Hydrogen in a 120° wedge of a ball with a Robin wall: local-energy bounds

In atomic units, H = −½∇² − 1/r acts in the 3D continuum region r < 6, 0 < φ < 2π/3, with ∂ψ/∂r = −½ψ at r = 6 and ψ = 0 on the flat part of the boundary. The wave function is regular at r = 0. Bound E, the lowest level with the angular factor (sin θ)^(3/2) sin(3φ/2), from both sides. Levels are counted within that sector.

Bounds are rounded outwards (lower ones down, upper ones up). Gaps come from the printed numbers.

The angular factor is an eigenfunction of the angular Laplacian with eigenvalue −15/4. Put r = 6x and write the radial function as r^(3/2) f(x). On 0 < x < 1,
  Hf = [−x f″ − 5f′ − 12f]/(72x).
The boundary condition is f′(1) = −(9/2)f(1). If f > 0 inside, E lies between the extremes of the local energy e = Hf/f (Barta). For e to stay finite, f needs f′(0) = −(12/5)f(0) (the cusp).

For f = a₀ + a₁x + a₂x² that means 12a₀ + 5a₁ = 0 and 9a₀ + 11a₁ + 13a₂ = 0, so f = 65 − 156x + 87x². It has a zero between 0 and 3/4, since f(3/4) = −49/16, and gives no bound.

Degree 4 allows:
  f = 40 − 96x + 99x² − 53x³ + 12x⁴,
  f′ = −96 + 198x − 159x² + 48x³,
  f″ = 198 − 318x + 144x²,
  72x·Hf = −36x − 75x² + 252x³ − 144x⁴,
  e = (−12 − 25x + 84x² − 48x³)/(960 − 2304x + 2376x² − 1272x³ + 288x⁴).
Expand both polynomials in x^j(1 − x)^(4 − j):
j | numerator | denominator | ratio
0 | −12 | 960 | −0.0125
1 | −73 | 1536 | −0.0475
2 | −63 | 1224 | −0.0515
3 | −3 | 408 | −0.0074
4 | −1 | 48 | −0.0208
The denominators are positive, so f has no other zero and e is a weighted mean of the ratios. Rows 2 and 3, rounded outwards, prove −0.0515 ≤ E ≤ −0.0073. Subdivision sharpens that to −0.0368 ≤ E ≤ −0.0125, with e least near x = 0.55.

Degree 7 does better:
  f = 785 − 1884x + 2024x² − 1347x³ + 633x⁴ − 218x⁵ + 51x⁶ − 6x⁷,
  f′ = −1884 + 4048x − 4041x² + 2532x³ − 1090x⁴ + 306x⁵ − 42x⁶,
  f″ = 4048 − 8082x + 7596x² − 4360x³ + 1530x⁴ − 252x⁵,
  72x·Hf = −1680x + 3999x² − 4092x³ + 2214x⁴ − 444x⁵ − 150x⁶ + 72x⁷,
  e = (−560 + 1333x − 1364x² + 738x³ − 148x⁴ − 50x⁵ + 24x⁶)/(18840 − 45216x + 48576x² − 32328x³ + 15192x⁴ − 5232x⁵ + 1224x⁶ − 144x⁷).
Expand both polynomials in x^j(1 − x)^(7 − j):
j | numerator | denominator | ratio
0 | −560 | 18840 | −0.029724
1 | −2587 | 86664 | −0.029851
2 | −5126 | 172920 | −0.029644
3 | −5687 | 191712 | −0.029664
4 | −3776 | 126720 | −0.029798
5 | −1471 | 49536 | −0.029696
6 | −310 | 10488 | −0.029558
7 | −27 | 912 | −0.029605
Rows 1 and 6, rounded outwards, prove −0.029851 ≤ E ≤ −0.029557. Subdivision sharpens that to −0.029760 ≤ E ≤ −0.029597, with e least near x = 0.14.

The next level in the sector is Δ ≈ 0.390 higher. Polynomials fitted to flatten e about a numerical solution's energy, checked exactly, give:
degree | lower | upper | gap/Δ | seconds
4 | −0.039 | −0.019 | 0.051 | 0.007
6 | −0.02976 | −0.02959 | 4.4e-4 | 0.01
8 | −0.02967891 | −0.02967828 | 1.6e-6 | 0.01
10 | −0.0296785965 | −0.0296785950 | 3.8e-9 | 0.02

At E ≈ −0.02968 the eigenfunction's series begins 1 − 2.4x + 2.58x² − 1.72x³ + 0.816x⁴ − 0.299x⁵, and f/785 begins 1 − 2.4x + 2.58x² − 1.72x³ + 0.806x⁴ − 0.278x⁵. The printed f of degree 7 has ⟨r⟩ ≈ 4.168, against 4.168 for the eigenfunction (both uncertified). Its bounds are 4.2e-4 Δ apart, while its mean energy is only 9.2e-9 Δ above E (from unrounded values).

The sector's lowest level of H + gr² is concave in g, with slope ⟨r²⟩. Local-energy bounds put it above −0.0278265 at g = 0.0001, above −0.0315345 at g = −0.0001 and below −0.0296785 at g = 0. The two chords give 18.520 ≤ ⟨r²⟩ ≤ 18.560.